Temple and Lehmann bounds for a power plus a logarithm in two dimensions, |m| = 1

In the continuum in two dimensions, H = −∇² + V(r) (ħ = 1, mass ½), with V(r) = √r + 0.2 ln r. Bound the lowest level E with |m| = 1, using N-term polynomials in r times r^(3/2) e^(−0.7r) or in r² times r^(3/2) e^(−0.125r²) as reduced radial functions. Errors are relative to the kinetic energy.

Bounds are rounded outwards (lower ones down, upper ones up), and Temple's parameter ρ is rounded down. Errors and the gap come from the printed numbers.

Temple's bound, E ≥ ⟨H⟩ − σ²/(ρ − ⟨H⟩) with σ² = ⟨H²⟩ − ⟨H⟩², follows from (H − E)(H − ρ) ≥ 0. It needs a ρ above ⟨H⟩ and no higher than the rest of this sector's spectrum. Interval arithmetic shows V + 0.75/r² ≥ 3.4954 + 0.014336/sinh²(0.2r) − 2.2101 sech²(0.2r). That Pöschl–Teller potential, a constant plus α²s(s − 1)/sinh²(αr) − α²b(b + 1) sech²(αr) with α = 0.2, s = 1.28 and b = 6.95, adds −α²(b − s − 2n)² to that constant for n nodes. It therefore has its second level at 3.4954 − (0.2·3.67)² ≈ 2.9566, so take ρ = 2.95. For reference, node counting gives 2.27279130 < E < 2.27279131, with a kinetic energy near 0.499. The tables give the N-term Ritz upper bound, that state's variance and Temple bound, and Lehmann's lower bound. Brackets give errors from the middle of the node count's interval.

For u = r^(3/2) e^(−0.7r), Hu/u = 2.1/r − 0.49 + √r + 0.2 ln r. ⟨1/r⟩ = 7/15 ≈ 0.466667, ⟨√r⟩ = 5√35 √π/32 ≈ 1.63843 and ⟨ln r⟩ ≈ 0.919645, so ⟨H⟩ ≈ 2.31236. The square is 4.41/r² − 2.058/r + 4.2/√r + 0.2401 − 0.98√r + r + 0.04 ln²(r) + 0.84 ln(r)/r − 0.196 ln r + 0.4√r ln r, so ⟨H²⟩ ≈ 1.44060 − 0.96040 + 2.75257 + 0.24010 − 1.60567 + 2.85714 + 0.04518 + 0.22983 − 0.18025 + 0.68971 ≈ 5.5088 and σ² ≈ 0.1618. Temple subtracts 0.1618/0.6376 ≈ 0.2538.
With u normalized and ru added, the matrices of 1, H and H² are S ≈ [[1, 2.85714], [2.85714, 10.2041]], H ≈ [[2.31236, 6.63476], [6.63476, 25.4846]] and G ≈ [[5.50883, 15.3297], [15.3297, 65.1989]]. From the unrounded entries, Ritz's equation is λ² − 5.47193λ + 7.30569 ≈ 0. Lehmann's bound, the best Temple bound in the span, is the root below ρ of det(G − ρH − λ(H − ρS)), here λ² − 10.2258λ + 17.9197 ≈ 0.
N | Ritz | its σ² | its Temple bound | Lehmann
1 | 2.313 (8.1%) | 0.162 | 2.058 (43%) | 2.058 (43%)
2 | 2.312 (7.9%) | 0.180 | 2.029 (49%) | 2.245 (5.6%)
3 | 2.2823 (1.9%) | 0.0268 | 2.242 (6.2%) | 2.2697 (0.62%)
4 | 2.27341 (0.12%) | 0.00311 | 2.2688 (0.80%) | 2.2712 (0.32%)
6 | 2.27300 (0.042%) | 0.00198 | 2.2700 (0.56%) | 2.27220 (0.12%)
8 | 2.2727939 (0.00052%) | 0.0000431 | 2.272730 (0.012%) | 2.272764 (0.0055%)
At N = 8 (0.3 s), the Ritz state's innermost 1% of probability carries 79% of σ², and its outermost 1% carries 10%. The node count's ρ = 2.994 would take Lehmann's bound to 2.2727814 (0.0020%).

For u = r^(3/2) e^(−0.125r²), Hu/u = 1 + √r − 0.0625r² + 0.2 ln r. ⟨√r⟩ ≈ 1.6023083, ⟨r²⟩ = 8 and ⟨ln r⟩ ≈ 0.90453935, so ⟨H⟩ ≈ 2.2832162. The square is 1 + 2√r + r − 0.125r² − 0.125r^(5/2) + 0.00390625r⁴ + 0.04 ln²(r) + 0.4 ln r + 0.4√r ln r − 0.025r² ln r, so ⟨H²⟩ ≈ 1.000000 + 3.204617 + 2.658681 − 1.000000 − 1.802597 + 0.375000 + 0.039177 + 0.361816 + 0.627733 − 0.230908 ≈ 5.233519 and σ² ≈ 0.020443. Temple subtracts 0.020443/0.66678 ≈ 0.03066.
Adding r²u gives S ≈ [[1, 8], [8, 96]], H ≈ [[2.28322, 18.268], [18.268, 244.837]] and G ≈ [[5.23352, 41.9101], [41.9101, 641.988]]. From the unrounded entries, Ritz's equation is λ² − 5.36679λ + 7.04047 ≈ 0. Lehmann's is λ² − 5.82776λ + 8.05366 ≈ 0.
N | Ritz | its σ² | its Temple bound | Lehmann
1 | 2.2833 (2.1%) | 0.0204 | 2.252 (4.2%) | 2.252 (4.2%)
2 | 2.2833 (2.1%) | 0.0204 | 2.252 (4.2%) | 2.252 (4.2%)
3 | 2.27423 (0.29%) | 0.00604 | 2.2652 (1.5%) | 2.2668 (1.2%)
4 | 2.27384 (0.21%) | 0.00477 | 2.2667 (1.2%) | 2.2672 (1.1%)
6 | 2.27305 (0.052%) | 0.00190 | 2.2702 (0.52%) | 2.2704 (0.48%)
8 | 2.272888 (0.019%) | 0.000987 | 2.2714 (0.28%) | 2.2715 (0.26%)
At N = 8 (0.3 s), the Ritz state's innermost 1% of probability carries 54% of σ², and its outermost 1% carries 6%.

With ρ = 2.95, the tables give at best 2.272764 ≤ E ≤ 2.2727939, a gap of 0.0060%.